A two-dimensional electron and a repulsive charge in a magnetic field: moment bounds

In effective atomic units H = ½(p + A)² + 1/r in the continuum plane, with A_φ = 5r and no spin. Enclose E, the lowest level that goes as e^(imφ) with m = −4.

Bounds are rounded outwards (lower ones down, upper ones up). Gaps and percentages come from the printed numbers.

The radial potential is 8/r² + 1/r − 20 + 12.5r². Without the charge, the lowest radial function is g = r⁴ exp(−2.5r²), at 5. Write E = 5 − b. Then b < 0, and g as a trial gives b ≥ −1.09 > −5.

The true radial function ψ is positive, so μⱼ = ∫rʲgψ dr are moments of a positive measure. Testing the equation against rʲg gives (b + 5j)μⱼ₊₁ = −μⱼ + ½j(j + 8)μⱼ₋₁. From μ₀ = 1,
  μ₁ = −1/b
  μ₂ = (−μ₁ + (9/2)μ₀)/(b + 5) = (2 + 9b)/[2b(5 + b)]
  μ₃ = (−μ₂ + 10μ₁)/(b + 10) = (−102 − 29b)/[2b(5 + b)(10 + b)]
  μ₄ = (−μ₃ + (33/2)μ₂)/(b + 15) = (864 + 3094b + 297b²)/[4b(5 + b)(10 + b)(15 + b)]
  μ₅ = (−μ₄ + 24μ₃)/(b + 20) = (−74304 − 28870b − 1689b²)/[4b(5 + b)(10 + b)(15 + b)(20 + b)]
  μ₆ = (−μ₅ + (65/2)μ₄)/(b + 25) = (1271808 + 4136100b + 590588b² + 19305b³)/[8b(5 + b)(10 + b)(15 + b)(20 + b)(25 + b)]

So every Hankel determinant of the moments is positive. Each is cleared of positive factors here, and solved within the interval left so far.
  μ₀μ₂ − μ₁²: −10 + 9b² > 0, so b ≤ −1.0540.
  μ₁μ₃ − μ₂²: 980 + 130b − 788b² − 81b³ > 0, which gains nothing at this precision.
  3×3, from μ₀ to μ₄: −84000 + 125000b + 213700b² − 81600b³ − 118590b⁴ − 20651b⁵ − 972b⁶ > 0, so b ≤ −1.0767.
  3×3, from μ₁ to μ₅: 841428000 + 542004000b − 540686200b² − 425215400b³ − 141330780b⁴ − 21445878b⁵ − 1446107b⁶ − 34992b⁷ > 0, so b ≥ −1.0776.

To illustrate, take b a little off the final result. At b = −1.09, μ₁ to μ₅ are 0.917431, 0.916258, 0.926830, 1.02023 and 1.12235, and the matrix from μ₁ has pivots 0.917, 0.0117 and −0.58. At b = −1.07, μ₁ to μ₄ are 0.934579, 0.907232, 0.944968 and 1.00677, and the matrix from μ₀ has pivots 1.00, 0.0338 and −0.095. So both are excluded.

Exact root isolation continues this, with abs(b) taken at the last upper bound:
last moment | degree in b | b ≥ | b ≤ | gap/abs(b) | seconds
μ₂ | 2 | −1.090 | −1.054 | 0.033 | <0.001
μ₃ | 3 | −1.090 | −1.054 | 0.033 | 0.001
μ₄ | 6 | −1.090 | −1.076 | 0.013 | 0.003
μ₅ | 7 | −1.07757 | −1.07673 | 7.8e-4 | 0.002
μ₆ | 12 | −1.07757 | −1.07719 | 3.5e-4 | 0.007
μ₇ | 14 | −1.077223 | −1.077197 | 2.4e-5 | 0.009
μ₈ | 20 | −1.077223 | −1.077211 | 1.1e-5 | 0.01
μ₉ | 22 | −1.07721227 | −1.07721135 | 8.5e-7 | 0.02
So 6.07721135 ≤ E ≤ 6.07721227. First-order theory gives b ≈ −√5·Γ(9/2)/Γ(5) ≈ −1.08372, which overstates the repulsion by 0.60%.